One electron in B₄He₄²⁷⁺, with neighbouring nuclei 0.5 bohr apart

Nuclei of charges 5, 5, 5, 5, 2, 2, 2 and 2 are fixed on one and then the other inscribed tetrahedron of a cube of edge 0.5 bohr. In atomic units and in the continuum, an electron has h = −∇²/2 − Σ Zₖ/rₖ. Bound its lowest level E.

Final and intermediate bounds are rounded outwards (lower ones down, upper ones up), with their coefficients and those of P rounded in the safe direction and distances between nuclei down. Gaps come from the printed bounds.

1. The united atom. With kinetic shares 5/28, 5/28, 5/28, 5/28, 1/14, 1/14, 1/14, 1/14, h is an average of atoms of charge 28, so E ≥ −28²/2 = −392.

2. One function on each nucleus. With K = (κ² − ∇²)/2, each 1/rₖ is K/κ on e^(−κrₖ) and at most K/(2κ) on its K-orthogonal complement (Coulomb Sturmians). In K's inner product their normalized overlap is S = (1 + κd)e^(−κd) at distance d. So h's nth level is at least −κ²/2 if Σ Zₖ + λₙ ≤ 2κ, where λₙ is the nth largest eigenvalue of SₖₗZₗ.
At κ = 16.6, S is at most 0.0024 (d = 0.5), 0.0002 (d = 0.5√2) and 0.0001 (d = 0.5√3), and λ₁ is at most the largest row sum with the weights 1, 1, 1, 1, 0.012, 0.012, 0.012, 0.012:
nuclei 1, 2, 3 and 4: 5 + 0.072·0.0024 + 15·0.0002 + 0.024·0.0001 ≤ 5.004
nuclei 5, 6, 7 and 8: 2 + (15·0.0024 + 0.072·0.0002 + 5·0.0001)/0.012 ≤ 5.043
As 28 + 5.043 ≤ 2·16.6, E ≥ −16.6²/2 = −137.78.

3. Sharing between pairs of nuclei. Take a charge 1 from each end of 1–2, 1–3, 1–4, 2–3, 2–4, 3–4 and a charge 2 from each end of 1–5, 2–6, 3–7, 4–8, and share the kinetic energy in proportion to charge. That makes h an average of diatomics h′ with charges 14 and 14. Rounding a length down only lowers the lowest level of h′ (Lieb and Simon). Let R be a diatomic's length, and r₁ and r₂ the distances to its ends. Put ξ = (r₁ + r₂)/R, η = (r₂ − r₁)/R, x = η² and ψ = (ξ + c)^σ·e^(−pξ)P(x), with σ = 28R/(2p) − 1. Then h′ψ/ψ + 2p²/R² = (GP/P − f)/(2r₁r₂), where y = 1/(ξ + c),
f = σ[2pc + σ + 1 − 2(p(c² − 1) + cσ)y + (σ − 1)(c² − 1)y²] and GP = (1 − x)(p²P − 2P′ − 4xP″) + 4xP′.
By Barta's inequality, P > 0 and GP ≥ P·max f prove that h′ is at least −2p²/R². P comes from the power series, and a polynomial is nonnegative on [0, 1] if its coefficients' running sums are.
R = 0.707, p = 5.45: σ = 19.796/10.9 − 1 ≈ 0.81615, and c = 0.929 gives f ≤ 9.747 − 0.019y + 0.021y² ≤ 9.747 for 0 < y ≤ 1/1.929. P = 1 + 9.977x + 19.1x² + 15.56x³ + 7.085x⁴ + 2.103x⁵ has GP − 9.747P = 0.0015 + 0.0555235x + 0.0082075x² − 0.05017x³ + 0.0638175x⁴ + 62.854204x⁵ − 62.4643575x⁶, with running sums 0.0015, 0.0570235, 0.065231, 0.015061, 0.0788785, 62.9330825, 0.468725. So h′ ≥ −2·5.45²/0.707² ≥ −118.85.
R = 0.866, p = 6.57: σ = 24.248/13.14 − 1 ≈ 0.84536, and c = 0.938 gives f ≤ 11.980 − 0.005y + 0.016y² ≤ 11.982 for 0 < y ≤ 1/1.938. P = 1 + 15.5x + 44.4x² + 53.4x³ + 35.5x⁴ + 15.1x⁵ + 4.57x⁶ has GP − 11.982P = 0.1829 + 0.37005x + 1.46481x² + 3.4453x³ − 1.01271x⁴ − 3.73216x⁵ + 203.635863x⁶ − 197.263593x⁷, with running sums 0.1829, 0.55295, 2.01776, 5.46306, 4.45035, 0.71819, 204.354053, 7.09046. So h′ ≥ −2·6.57²/0.866² ≥ −115.12.
Hence E ≥ −(3/7)·118.85 − (4/7)·115.12 = −81703/700 ≥ −116.72.

4. A ball around each nucleus. For any vector field F, −∇² ≥ div F − F². Take F outward, of size Z(1 − x²) with x = r/a, in disjoint balls of radius a, and zero outside. In a ball that leaves the potential −W, with W ≤ Z²(1 − x²)²/2 + 2Zx/a + Σ Zₖ/(dₖ − ax), summed over the other nuclei at distances dₖ. That sum is convex, so it lies below its chord. The resulting quartic is convex for x ≥ 0.6, and below that x² − x⁴/2 ≥ 0.82x². Outside the balls the attraction is harmonic, so it peaks on a surface, where it's below W. Hence E ≥ −max W.
Nuclei 1, 2, 3 and 4, a = 0.25: the chord runs from 6/0.5 + 15/0.7071 + 2/0.866 ≤ 35.53 to 6/0.25 + 15/0.4571 + 2/0.616 ≤ 60.07, so
W ≤ 48.03 + 64.54x − 25x² + 25x⁴/2 ≤ max(48.03 + 0.6·64.54 − 0.36·20.5, 100.07) = 100.07.
Nuclei 5, 6, 7 and 8, a = 0.25: the chord runs from 15/0.5 + 6/0.7071 + 5/0.866 ≤ 44.26 to 15/0.25 + 6/0.4571 + 5/0.616 ≤ 81.25, so
W ≤ 46.26 + 52.99x − 4x² + 2x⁴ ≤ max(46.26 + 0.6·52.99 − 0.36·3.28, 97.25) = 97.25.
So E ≥ −100.07.

5. A trial state. Put (3 + 3s + s²)e^(−s) at the centre of charge, with s = 7.4r. Its kinetic energy is (3/22)·7.4², and its potential is 7.4·v(s), with v = 1/s − (1/s + 148/99 + 98s/99 + 4s²/11 + 2s³/27 + 2s⁴/297)e^(−2s).
Charge 28 at distance 0.5√(3/4): s ≤ 3.2043 and v ≥ 0.29254.
So E ≤ (3/22)·7.4² − 7.4·(28·0.29254) ≤ −53.14.

Result: −100.07 ≤ E ≤ −53.14. Relative to the trial state's total binding, 53.14, the gaps are 638% (united atom), 159% (Sturmians), 120% (pairs of nuclei) and 88.3% (balls). A Gaussian basis gives −55.14 (uncertified), 44.93 above the lower bound and 2 below the upper. The nuclei repel by 120/0.5 + 174/(0.5√2) + 40/(0.5√3) ≥ 532.26, so the total is at least 432.19, above the −25/2 of separated nuclei.

Second case. Nuclei of charges 5, 5, 5, 5, 2, 2, 2 and 2 are fixed on one and then the other inscribed tetrahedron of a cube of edge 0.8 bohr.

1. The united atom. As in the last case.

2. One function on each nucleus.
At κ = 16.6, S is at most 0.0001 (d = 0.8), 0.0001 (d = 0.8√2) and 0.0001 (d = 0.8√3), and λ₁ is at most the largest row sum with the weights 1, 1, 1, 1, 0.01, 0.01, 0.01, 0.01:
nuclei 1, 2, 3 and 4: 5 + 0.06·0.0001 + 15·0.0001 + 0.02·0.0001 ≤ 5.002
nuclei 5, 6, 7 and 8: 2 + (15·0.0001 + 0.06·0.0001 + 5·0.0001)/0.01 ≤ 2.201
As 28 + 5.002 ≤ 2·16.6, E ≥ −16.6²/2 = −137.78.

3. A ball around each nucleus.
Nuclei 1, 2, 3 and 4, a = 0.4: the chord runs from 6/0.8 + 15/1.131 + 2/1.385 ≤ 22.21 to 6/0.4 + 15/0.731 + 2/0.985 ≤ 37.56, so
W ≤ 34.71 + 40.35x − 25x² + 25x⁴/2 ≤ max(34.71 + 0.6·40.35 − 0.36·20.5, 62.56) = 62.56.
Nuclei 5, 6, 7 and 8, a = 0.4: the chord runs from 15/0.8 + 6/1.131 + 5/1.385 ≤ 27.67 to 15/0.4 + 6/0.731 + 5/0.985 ≤ 50.79, so
W ≤ 29.67 + 33.12x − 4x² + 2x⁴ ≤ max(29.67 + 0.6·33.12 − 0.36·3.28, 60.79) = 60.79.
So E ≥ −62.56.

4. A trial state. Put (3 + 3s + s²)e^(−s) at the centre of charge, with s = 5r. Its kinetic energy is (3/22)·5², and its potential is 5·v(s), with v = 1/s − (1/s + 148/99 + 98s/99 + 4s²/11 + 2s³/27 + 2s⁴/297)e^(−2s).
Charge 28 at distance 0.8√(3/4): s ≤ 3.4642 and v ≥ 0.27531.
So E ≤ (3/22)·5² − 5·(28·0.27531) ≤ −35.13.

Result: −62.56 ≤ E ≤ −35.13. Relative to the trial state's total binding, 35.13, the gaps are 1016% (united atom), 292% (Sturmians) and 78.1% (balls). A Gaussian basis gives −37.33 (uncertified). The nuclei repel by 120/0.8 + 174/(0.8√2) + 40/(0.8√3) ≥ 332.66, so the total is at least 270.1, above the −25/2 of separated nuclei.

Third case. Nuclei of charges 5, 5, 5, 5, 2, 2, 2 and 2 are fixed on one and then the other inscribed tetrahedron of a cube of edge 1.65 bohr.

1. The united atom. As in the last case.

2. A ball around each nucleus.
Nuclei 1, 2, 3 and 4, a = 0.825: the chord runs from 6/1.65 + 15/2.333 + 2/2.857 ≤ 10.77 to 6/0.825 + 15/1.508 + 2/2.032 ≤ 18.21, so
W ≤ 23.27 + 19.57x − 25x² + 25x⁴/2 ≤ max(23.27 + 19.57²/(4·20.5), 30.34) = 30.34.
Nuclei 5, 6, 7 and 8, a = 0.825: the chord runs from 15/1.65 + 6/2.333 + 5/2.857 ≤ 13.42 to 15/0.825 + 6/1.508 + 5/2.032 ≤ 24.63, so
W ≤ 15.42 + 16.06x − 4x² + 2x⁴ ≤ max(15.42 + 0.6·16.06 − 0.36·3.28, 29.48) = 29.48.
So E ≥ −30.34.

3. A trial state. Put e^(−s) at nucleus 1, with s = 5r. Its kinetic energy is (1/2)·5², and its potential is 5·v(s), with v = 1/s − (1/s + 1)e^(−2s).
Charge 5 at the centre: v = 1.
Charge 6 at distance 1.65: s = 8.25 and v ≥ 0.12121.
Charge 15 at distance 1.65√2: s ≤ 11.668 and v ≥ 0.085704.
Charge 2 at distance 1.65√3: s ≤ 14.290 and v ≥ 0.069979.
So E ≤ (1/2)·5² − 5·(5 + 6·0.12121 + 15·0.085704 + 2·0.069979) ≤ −23.26.

Result: −30.34 ≤ E ≤ −23.26. Relative to the trial state's total binding, 23.26, the gaps are 1585% (united atom) and 30.4% (balls). The nuclei repel by 120/1.65 + 174/(1.65√2) + 40/(1.65√3) ≥ 161.29, so the total is at least 130.95, above the −25/2 of separated nuclei.